Randomly cut springs in a harmonic triangular lattice: the zero-point energy

Atoms of mass 1 on the infinite triangular lattice have one displacement x each. A site has 6 neighbours. A bond costs ½K(x_i − x_j)², with K = 1. Independently, with probability 1/2, each bond is removed.
Bound the quantum ground-state energy per atom, e, with ħ = 1.

Bounds and ranges, including those in percent, are rounded outwards (lower ends down, upper ends up). Gaps and other percentages come from the printed bounds.

Let ξ = 1 or 0 be the factor on a bond's stiffness, so that ξ_k = ⟨ξᵏ⟩ = 1/2 for every k ≥ 1. With D the force-constant matrix in mass-weighted coordinates, e = ½ tr √D per atom. This is 1.18522 to 1.18525 if every ξ = 1, and 0 if every ξ = 0. It is jointly concave in the ξ's and, as a trace norm, jointly convex in their square roots. By Jensen's inequality, the uniform crystal with ξ = 1/2 gives e ≤ 0.839, and that with ξ = 1/4 = ⟨√ξ⟩² gives e ≥ 0.592. The latter is also the energy of two pure domains, up to rounding.

At most μ₀ = 1 mode per atom can have ω > 0. The moments μ_k = tr Dᵏ per atom are sums over closed walks on the springs. Staying on one has the weight K(1/m_i + 1/m_j), and stepping to another at the same atom ±K/m. Using one bond j times brings a factor ξ_j:
μ₁ = 6ξ₁ = 3
μ₂ = 12ξ₂ + 30ξ₁² = 27/2
μ₃ = 24ξ₃ + 180ξ₁ξ₂ + 108ξ₁³ = 141/2
μ₄ = 48ξ₄ + 480ξ₁ξ₃ + 270ξ₂² + 1404ξ₁²ξ₂ + 192ξ₁⁴ = 399
μ₅ = 96ξ₅ + 1200ξ₁ξ₄ + 1500ξ₂ξ₃ + 4860ξ₁²ξ₃ + 5400ξ₁ξ₂² + 6240ξ₁³ξ₂ − 540ξ₁⁵ = 19029/8

Now 2e sums ω over the modes, and μ_k sums ω²ᵏ. By Hölder's inequality, e ≤ ½√(μ₀μ₁) ≤ 0.8661 and e ≥ ½√(μ₁³/μ₂) ≥ 0.7071. Polynomials that are nonnegative for ω ≥ 0 and have no odd power beyond ω, summed over the modes, do better:
(ω − 1)²(ω − 2.5)²(ω² + 7ω + 14.75) = ω⁶ − 17ω⁴ + 138.1875ω² − 214.375ω + 92.1875 ≥ 0, so 428.75e ≤ 92.1875μ₀ + 138.1875μ₁ − 17μ₂ + μ₃, or e ≤ 0.8111.
ω(ω − 1.5)²(ω − 2.5)²(316ω³ + 2528ω² + 7201ω + 7680) = 316ω⁸ − 5597ω⁶ + 36387.25ω⁴ − 129135.9375ω² + 108000ω ≥ 0, so 216000e ≥ 129135.9375μ₁ − 36387.25μ₂ + 5597μ₃ − 316μ₄, or e ≥ 0.7624.

Such polynomials with n double roots need the moments up to μ_2n, and the best roots are Gauss nodes. The moments are exact, from an expansion in the fluctuations of ξ with the listed number of terms.
n | μ_2n/μ_(2n−1) | terms | e ≥ | e ≤ | gap/upper bound | seconds from n − 1 to n
2 | 5.66 | 208 | 0.7628 | 0.8090 | 5.7% | 0.002
3 | 6.19 | 2244 | 0.7782 | 0.7993 | 2.6% | 0.007
4 | 6.51 | 22503 | 0.7842 | 0.7960 | 1.5% | 0.05
5 | 6.73 | 219561 | 0.7870 | 0.7945 | 0.94% | 0.8
6 | 6.90 | 2098690 | 0.7884 | 0.7937 | 0.67% | 11
In all, 0.7884 ≤ e ≤ 0.7937.

The random mixture lies 33.0% to 34.0% above two pure domains. At other probabilities, with n = 5:
probability | μ₁ | μ₂ | e ≥ | e ≤ | excess over domains
0.1 | 5.4 | 35.1 | 1.11681 | 1.11887 | 4.6% to 4.9%
0.25 | 4.5 | 25.875 | 1.00737 | 1.01008 | 13.3% to 13.7%
0.75 | 1.5 | 4.875 | 0.4684 | 0.4770 | 58.0% to 61.0%
0.9 | 0.6 | 1.5 | 0.20381 | 0.20437 | 71.9% to 72.5%